Quantum Max Cut on a graph with 6 vertices and 9 edges, with weights

On 6 qubits, hᵢⱼ = (1 − SWAPᵢⱼ)/2 projects on a singlet. Bound the top eigenvalue λ of Σ w hᵢⱼ over the 9 edges:
w = 3 on 1–2
w = 2 on 2–3, 3–4, 4–5, 4–6
w = 1 on 2–4, 2–5, 2–6, 5–6

Bounds are rounded outwards (lower ones down, upper ones up). Percentages come from the printed bounds, and the share of λ that the matching achieves is rounded down.

Any state's score bounds λ from below. A maximum cut, {1,3,5,6} | {2,4}, misses 2–4, 5–6, and scores 13/2 as a product state. Singlets on the matching 1–2, 3–4, 5–6 leave 1/4 on the other edges, and score 6 + 9/4 = 8.25.

From above, a star of d edges has Σh ≤ (d+1)/2, so the positive parts of 2⟨h⟩ − 1 form a fractional matching. Its dual, yᵢ + yⱼ ≥ w with y = 3 on {2}, 2 on {4} and 1 on {5} (0 elsewhere), gives λ ≤ (15 + 6)/2 = 10.5.

Squares of Hermitian operators are nonnegative, and expand by h² = h and {hᵢⱼ, hᵢₖ} = (hᵢⱼ + hᵢₖ − hⱼₖ)/2.
  (4 − 3h₁₂ − (h₂₃ + h₂₅ + h₂₆))² = 16 − 10.5h₁₂ − 4.5(h₂₃ + h₂₅ + h₂₆) − 1.5(h₁₃ + h₁₅ + h₁₆) − 0.5(h₃₅ + h₃₆ + h₅₆), weight 32
  (9 − 7h₁₂ − 3h₂₃ − (h₂₅ + h₂₆))² = 81 − 59.5h₁₂ − 31.5h₂₃ − 11.5(h₂₅ + h₂₆) − 10.5h₁₃ − 3.5(h₁₅ + h₁₆) − 1.5(h₃₅ + h₃₆) − 0.5h₅₆, weight 10
  (10 − 2h₂₄ − 6h₃₄ − 5(h₄₅ + h₄₆))² = 100 − 20h₂₄ − 48h₃₄ − 42.5(h₄₅ + h₄₆) − 6h₂₃ − 5(h₂₅ + h₂₆) − 15(h₃₅ + h₃₆) − 12.5h₅₆, weight 11
  (3 − 2(h₂₃ + h₂₄ + h₃₄))² = 9 − 6(h₂₃ + h₂₄ + h₃₄), weight 16
  (3 − 2(h₄₅ + h₄₆ + h₅₆))² = 9 − 6(h₄₅ + h₄₆ + h₅₆), weight 26
The weighted sum is ≥ 0, with constant 32×16 + 10×81 + 11×100 + 16×9 + 26×9 = 2800. Dropping non-edges, each coefficient of −h should reach 312w:
  1–2: 32×10.5 + 10×59.5 = 931, short by 5
  2–3: 32×4.5 + 10×31.5 + 11×6 + 16×6 = 621, short by 3
  2–4: 11×20 + 16×6 = 316
  2–5, 2–6: 32×4.5 + 10×11.5 + 11×5 = 314
  3–4: 11×48 + 16×6 = 624
  4–5, 4–6: 11×42.5 + 26×6 = 623.5, short by 0.5 each
  5–6: 32×0.5 + 10×0.5 + 11×12.5 + 26×6 = 314.5
Since h ≤ 1, λ ≤ (2800 + 9)/312 < 9.0033.

Diagonalization certifies 8.66294 ≤ λ ≤ 8.66295. Measured from the lower end, the stars are 21% off and these squares 3.9%. At level k of a hierarchy, a semidefinite program finds the best sum of squares of degree-k polynomials in Paulis or swaps:
  Pauli level 1 (11 moments): λ ≤ 12.0001, 39% off
  swap level 1 (38 moments): λ ≤ 8.6756, 0.15% off
  Pauli level 2 (38 moments): λ ≤ 8.6642, 0.015% off
  swap level 2 (47 moments, 0.1 s): λ ≤ 8.66295, <0.001% off

Uncertified ⟨h⟩ at swap level 1 (in brackets, the top eigenstate), for one edge of each symmetry class: 0.86 (0.87) on 1–2, 0.56 (0.55) on 2–3, 0.11 (0.11) on 2–4, 0.42 (0.44) on 2–5, 0.64 (0.63) on 3–4, 0.67 (0.68) on 4–5, 0.04 (0.00) on 5–6.

Total spin 3 scores 0. For each lower total spin S, the top eigenvalue, and its bound from swap level 1 with ⟨hS²⟩ = S(S+1)⟨h⟩ imposed:
  S = 2, irrep [5,1], dimension 6 − 1 = 5: x/2 ≈ 5.100, where x³ − 16x² + 67x − 80 = 0; bound 5.101
  S = 1, irrep [4,2], dimension 15 − 6 = 9: 8.663; bound 8.665
  S = 0, irrep [3,3], dimension 20 − 15 = 5: x/2 ≈ 8.303, where x² − 26x + 156 = 0; bound 8.303
Only S = 1 has a bound reaching λ.

By the printed squares alone, the matching achieves 8.25/9.0033 ≥ 91.6% of λ.